An expectation value from energy bounds for a linear-plus-quadratic potential in three dimensions

(a) A particle in three dimensions has H = −∇² + V with V = 2r² + 2r (ħ²/2m = 1). E₀ is its lowest energy. Enclose ⟨r⟩₀, the average in the eigenstate of energy E₀.
(b) E₀ is its lowest energy with angular momentum ℓ = 2. The rest is as in (a).
(c) E₀ is its lowest energy with angular momentum ℓ = 3. The rest is as in (a).

Bounds are rounded outwards (lower ones down, upper ones up). Gaps and percentages come from the rounded numbers as printed.

(a) The ground state has no node, so work among radial states. Here ∇²ψ = ψ″ + 2ψ′/r, with weight r².

If H + λO ≥ e, then E₀ + λ⟨O⟩₀ ≥ e. With an upper bound on E₀, each sign of λ bounds ⟨O⟩₀ from one side. Here O = r. The state ψ = e^(−a²r²/2) has ⟨rⁿ⁺²⟩/⟨rⁿ⟩ = (n + 3)/(2a²) and ⟨r⟩ = 2/(√π·a), and kinetic energy 3a²/2. So ⟨H⟩ = 3a²/2 + 3/a² + 4/(√π·a), which has a minimum near a = 1.31, and a = 13/10 gives E₀ ≤ 507/200 + 300/169 + 40/(13√π) < 6.047. That decimal is used below.

For real W(r), integrating ‖ψ′ + Wψ‖² by parts gives H = A†A + U, with A = d/dr + W and U = V + div W − W², where div W = W′ + 2W/r (it is enough to treat ψ that vanish near r = 0). As A†A ≥ 0, H ≥ inf U, and a number lies under U if the difference can be written with no negative term.

With λ = 3, V becomes 2r² + 5r. For W = 4r/3 + 2/3,
  div W = 4 + 4/(3r) and W² = 16r²/9 + 16r/9 + 4/9
  U = 2r²/9 + 29r/9 + 32/9 + 4/(3r)
  r(U − 31/4) = 2r³/9 + 29r²/9 − 151r/36 + 4/3 = (r − 1/2)²(2r/9 + 133/120) + (841/360)(r − 39/58)² ≥ 0
so H + 3O ≥ 31/4 = 7.75. Hence ⟨O⟩₀ ≥ (31/4 − 6.047)/3 = 1703/3000 > 0.567.

With λ = −3, V becomes 2r² − r. For W = 4r/3 − 1/8 + 3/(100r),
  div W = 4 − 1/(4r) + 3/(100r²) and W² = 16r²/9 − r/3 + 153/1600 − 3/(400r) + 9/(10000r²)
  U = 2r²/9 − 2r/3 + 6247/1600 − 97/(400r) + 291/(10000r²)
  r²(U − 3109/960) = 2r⁴/9 − 2r³/3 + 799r²/1200 − 97r/400 + 291/10000 = (r − 3/10)²[(2/9)(r − 6/5)² + 1/400] + (1/300)(r − 3/20)² ≥ 0
so H − 3O ≥ 3109/960 > 3.238. Hence ⟨O⟩₀ ≤ (3109/960 − 6.047)/(−3) = 67403/72000 < 0.937.

So 0.567 ≤ ⟨r⟩₀ ≤ 0.937, a gap of 101% of the observable's standard deviation (0.368). Numerically (uncertified) ⟨r⟩₀ ≈ 0.8563. On the same scale the lower bound misses it by 79%, and the upper by 22%.

(b) Writing ψ = r²Yf(r), with Y a spherical harmonic, makes f a radial function in 7 dimensions, with ∇²f = f″ + 6f′/r and weight r⁶.

The state f = e^(−a²r²/2) has ⟨rⁿ⁺²⟩/⟨rⁿ⟩ = (n + 7)/(2a²) and ⟨r⟩ = 16/(5√π·a), and kinetic energy 7a²/2. So ⟨H⟩ = 7a²/2 + 7/a² + 32/(5√π·a), which has a minimum near a = 1.28, and a = 32/25 gives E₀ ≤ 3584/625 + 4375/1024 + 5/√π < 12.828. That decimal is used below.

For real W(r), integrating ‖f′ + Wf‖² by parts gives H = A†A + U, with A = d/dr + W and U = V + div W − W², where div W = W′ + 6W/r (it is enough to treat f that vanish near r = 0).

With λ = 2, V becomes 2r² + 4r. For W = 7r/5 + 3/5,
  div W = 49/5 + 18/(5r) and W² = 49r²/25 + 42r/25 + 9/25
  U = r²/25 + 58r/25 + 236/25 + 18/(5r)
  r(U − 61/4) = r³/25 + 58r²/25 − 581r/100 + 18/5 = (r − 1)²(r/25 + 9/16) + (147/80)(r − 9/7)² ≥ 0
so H + 2O ≥ 61/4 = 15.25. Hence ⟨O⟩₀ ≥ (61/4 − 12.828)/2 = 1211/1000 = 1.211.

With λ = −5, V becomes 2r² − 3r. For W = 11r/10,
  div W = 77/10 and W² = 121r²/100
  U = 79r²/100 − 3r + 77/10
  U − 97/20 = 79r²/100 − 3r + 57/20 = (15/19)(r − 19/10)² + r²/1900 ≥ 0
so H − 5O ≥ 97/20 = 4.85. Hence ⟨O⟩₀ ≤ (97/20 − 12.828)/(−5) = 3989/2500 < 1.596.

So 1.211 ≤ ⟨r⟩₀ ≤ 1.596, a gap of 99% of the observable's standard deviation (0.389). Numerically (uncertified) ⟨r⟩₀ ≈ 1.4126. On the same scale the lower bound misses it by 52%, and the upper by 47%.

(c) Writing ψ = r³Yf(r), with Y a spherical harmonic, makes f a radial function in 9 dimensions, with ∇²f = f″ + 8f′/r and weight r⁸.

The state f = e^(−a²r²/2) has ⟨rⁿ⁺²⟩/⟨rⁿ⟩ = (n + 9)/(2a²) and ⟨r⟩ = 128/(35√π·a), and kinetic energy 9a²/2. So ⟨H⟩ = 9a²/2 + 9/a² + 256/(35√π·a), which has a minimum near a = 1.27, and a = 32/25 gives E₀ ≤ 4608/625 + 5625/1024 + 40/(7√π) < 16.090. That decimal is used below.

For real W(r), integrating ‖f′ + Wf‖² by parts gives H = A†A + U, with A = d/dr + W and U = V + div W − W², where div W = W′ + 8W/r (it is enough to treat f that vanish near r = 0).

With λ = 3, V becomes 2r² + 5r. For W = 7r/5 + 4/5,
  div W = 63/5 + 32/(5r) and W² = 49r²/25 + 56r/25 + 16/25
  U = r²/25 + 69r/25 + 299/25 + 32/(5r)
  r(U − 409/20) = r³/25 + 69r²/25 − 849r/100 + 32/5 = (r − 3/2)²(r/25 + 279/100) + (9/100)(r − 7/6)² ≥ 0
so H + 3O ≥ 409/20 = 20.45. Hence ⟨O⟩₀ ≥ (409/20 − 16.09)/3 = 109/75 > 1.453.

With λ = −3, V becomes 2r² − r. For W = 21r/16,
  div W = 189/16 and W² = 441r²/256
  U = 71r²/256 − r + 189/16
  U − 12395/1136 = 71r²/256 − r + 64/71 = (71/256)(r − 128/71)² ≥ 0
so H − 3O ≥ 12395/1136 > 10.911. Hence ⟨O⟩₀ ≤ (12395/1136 − 16.09)/(−3) = 49027/28400 < 1.727.

So 1.453 ≤ ⟨r⟩₀ ≤ 1.727, a gap of 70% of the observable's standard deviation (0.394). Numerically (uncertified) ⟨r⟩₀ ≈ 1.6268. On the same scale the lower bound misses it by 44%, and the upper by 25%.